Grand potential of free fermions on a two-dimensional net with coordination 3, 4, 5 and 6 at T = 1/2

The infinite net has sites A, B, C and D in each cell (r₁,r₂). The bonds are A–B, A–B(1,0), A–D, A–D(0,−1), B–C, B–D, B–D(−1,0), C–D, C–D(−1,0) and their translates, where a bare letter means cell 0. Spinless fermions hop with the one-particle matrix h, whose elements are −1 on every bond, at zero chemical potential. With Boltzmann's constant 1, bound W = −T ln 2 − Ω, where Ω is the grand potential per site.

Bounds are rounded outwards (lower ones down, upper ones up), and the gaps between them come from the printed numbers.

Over h's eigenvalues ε, Ω = ⟨ε⟩/2 − T⟨ln 2cosh(ε/2T)⟩. So W is the mean of g(x) = (1/2) ln cosh(√x) over the spectrum of x = h². As a sum of T ln(1 + x/ν²) over Matsubara frequencies ν, g has derivatives of alternating sign. The absolute entries of h map the site weights (4, 5, 3, 5) to (20, 21, 15, 24), at most 5 times as much, so x ≤ 25.

Summing the squares in a row of hᵏ gives the diagonal of h²ᵏ.
At A, h²: 4×1² = 4; h⁴: 4² + 3×2² + 12×1² = 40; h⁶: 11² + 2×10² + 9² + 5×4² + 2×3² + 8×2² + 12×1² = 544; h⁸: 40² + 34² + 4×25² + 2×20² + 2×19² + 2×16² + 4×14² + 12² + 2×7² + 4×6² + 4×5² + 5×4² + 4×3² + 7×2² + 10×1² = 8714.
At B, h²: 5×1² = 5; h⁴: 5² + 5×2² + 8×1² = 53; h⁶: 2×12² + 2×10² + 9² + 8² + 4×4² + 2×3² + 7×2² + 12×1² = 755; h⁸: 53² + 2×37² + 32² + 2×31² + 2×25² + 2×19² + 2×17² + 2×16² + 2×10² + 2×7² + 2×6² + 4×5² + 8×4² + 6×3² + 4×2² + 8×1² = 12231.
At C, h²: 3×1² = 3; h⁴: 3² + 3×2² + 8×1² = 29; h⁶: 2×10² + 9² + 5×4² + 7×2² + 8×1² = 397; h⁸: 32² + 29² + 2×25² + 2×24² + 2×19² + 2×16² + 2×14² + 2×7² + 2×6² + 8×4² + 4×3² + 12×2² + 6×1² = 6281.
At D, h²: 6×1² = 6; h⁴: 6² + 5×2² + 8×1² = 64; h⁶: 2×12² + 11² + 2×10² + 9² + 8² + 4×4² + 4×3² + 6×2² + 12×1² = 890; h⁸: 64² + 2×37² + 3×34² + 2×24² + 2×20² + 2×17² + 2×16² + 12² + 2×10² + 2×7² + 6×6² + 4×5² + 7×4² + 2×3² + 3×2² + 12×1² = 14256.

For k = 0, 1, …, the moments mₖ = ⟨xᵏ⟩ begin 1, 9/2, 93/2, 1293/2, 20741/2, 359289/2, 6516633/2, 121843675/2. The means of (25 − x)xᵏ begin 41/2, 66, 516, 5792, 79618, 1232796.

A Gauss, Radau or Lobatto rule replaces the spectrum by a few weighted nodes with the same moments up to order K, fixing none, one or both ends of x's range as nodes. The others are the roots of a polynomial that is orthogonal under the weight which vanishes at those ends. The rule integrates a Hermite interpolant of g, whose remainder has one sign, so rules with a node at 0 give lower bounds and the others upper bounds.
K = 1: Lobatto gives (41/50) g(0) + (9/50) g(25), so W ≥ 0.387.
   Gauss gives g(9/2), so W ≤ 0.722.
K = 2: Radau gives (35/62) g(0) + (27/62) g(31/3), so W ≥ 0.549.
   Radau gives 0.9412 g(132/41) + (105/1786) g(25) ≈ 0.531 + 0.127, so W ≤ 0.658.
K = 3: Lobatto gives 0.4823 g(0) + 0.49133 g(86/11) + (83/3150) g(25) ≈ 0 + 0.5175 + 0.0567, so W ≥ 0.574.
   Gauss, from the roots of 35x² − 583x + 996, gives 0.7993 g(1.933) + 0.20070 g(14.725) ≈ 0.303 + 0.316, so W ≤ 0.619.
K = 4: Radau, from the roots of 249x² − 5535x + 21422, gives 0.3778 g(0) + 0.5083 g(4.991) + 0.113875 g(17.2381) ≈ 0 + 0.3945 + 0.1969, so W ≥ 0.591.
   Radau, from the roots of 3111x² − 42340x + 58008, gives 0.7349 g(1.546) + 0.25220 g(12.064) + 0.01286 g(25) ≈ 0.2315 + 0.3507 + 0.0277, so W ≤ 0.610.
K = 5: Lobatto, from the roots of 29004x² − 566529x + 1883906, gives 0.34386 g(0) + 0.506350 g(4.2501) + 0.143732 g(15.283) + 0.00605361 g(25) ≈ 0 + 0.3505 + 0.2312 + 0.0130, so W ≥ 0.5947.
   Gauss, from the roots of 48558x³ − 1328205x² + 8322067x − 7080516, gives 0.60998 g(1.0066) + 0.31191 g(7.8189) + 0.078112 g(18.527) ≈ 0.1331 + 0.3286 + 0.1410, so W ≤ 0.6027.
K = 6: Radau, from the roots of 1770129x³ − 58718028x² + 532324416x − 1144222897, gives 0.2926 g(0) + 0.46954 g(3.1255) + 0.181257 g(10.6785) + 0.056636 g(19.368) ≈ 0 + 0.25906 + 0.23347 + 0.10500, so W ≥ 0.5975.
   Radau, from the roots of 2944586x³ − 72744052x² + 398511269x − 283944148, gives 0.562227 g(0.8357) + 0.335986 g(6.7345) + 0.0988100 g(17.134) + 0.00297693 g(25) ≈ 0.10402 + 0.32045 + 0.17027 + 0.00641, so W ≤ 0.6012.

Gaps are relative to the last row's midpoint, W ≈ 0.599, and some odd K are skipped.
K | W ≥ | W ≤ | gap/W
6 | 0.5975 | 0.6012 | 0.62%
7 | 0.5982 | 0.5999 | 0.28%
8 | 0.59880 | 0.59958 | 0.13%
10 | 0.59903 | 0.59921 | 0.030%
12 | 0.599101 | 0.599140 | 0.0065%
14 | 0.5991128 | 0.5991220 | 0.0015%
16 | 0.5991156 | 0.5991178 | 0.00037%
18 | 0.59911631 | 0.59911683 | 8.7×10⁻⁵%
These rules and 20 exact moments took 0.2 s. The high-temperature series begins 9/8 − 31/16 + 431/60 − 50371/1440 ≈ −28.61, with growing terms. Over a range of T, K = 8 gives:
T | W ≥ | W ≤
2 | 0.256401 | 0.256402
1 | 0.426971 | 0.426977
1/2 | 0.59880 | 0.59958
1/4 | 0.7196 | 0.7286
1/8 | 0.785 | 0.810

Now reverse the hopping's sign on the B–C bonds.
At A, h²: 4×1² = 4; h⁴: 4² + 2² + 12×1² = 32; h⁶: 9² + 2×8² + 7² + 4² + 2×3² + 10×2² + 12×1² = 344.
At B, h²: 5×1² = 5; h⁴: 5² + 3×2² + 8×1² = 45; h⁶: 2×12² + 2×8² + 5² + 2×3² + 7×2² + 12×1² = 499.
At C, h²: 3×1² = 3; h⁴: 3² + 2² + 8×1² = 21; h⁶: 2×8² + 5² + 4² + 9×2² + 8×1² = 213.
At D, h²: 6×1² = 6; h⁴: 6² + 3×2² + 8×1² = 56; h⁶: 2×12² + 9² + 2×8² + 7² + 4×3² + 6×2² + 12×1² = 618.
The moments become 1, 9/2, 77/2, 837/2, 10053/2, 127729/2, …, first differing at m₂. With the same K for both models, it takes K = 4 to prove that this lowers Ω, by W ≥ 0.624 against the old bound, W ≤ 0.610.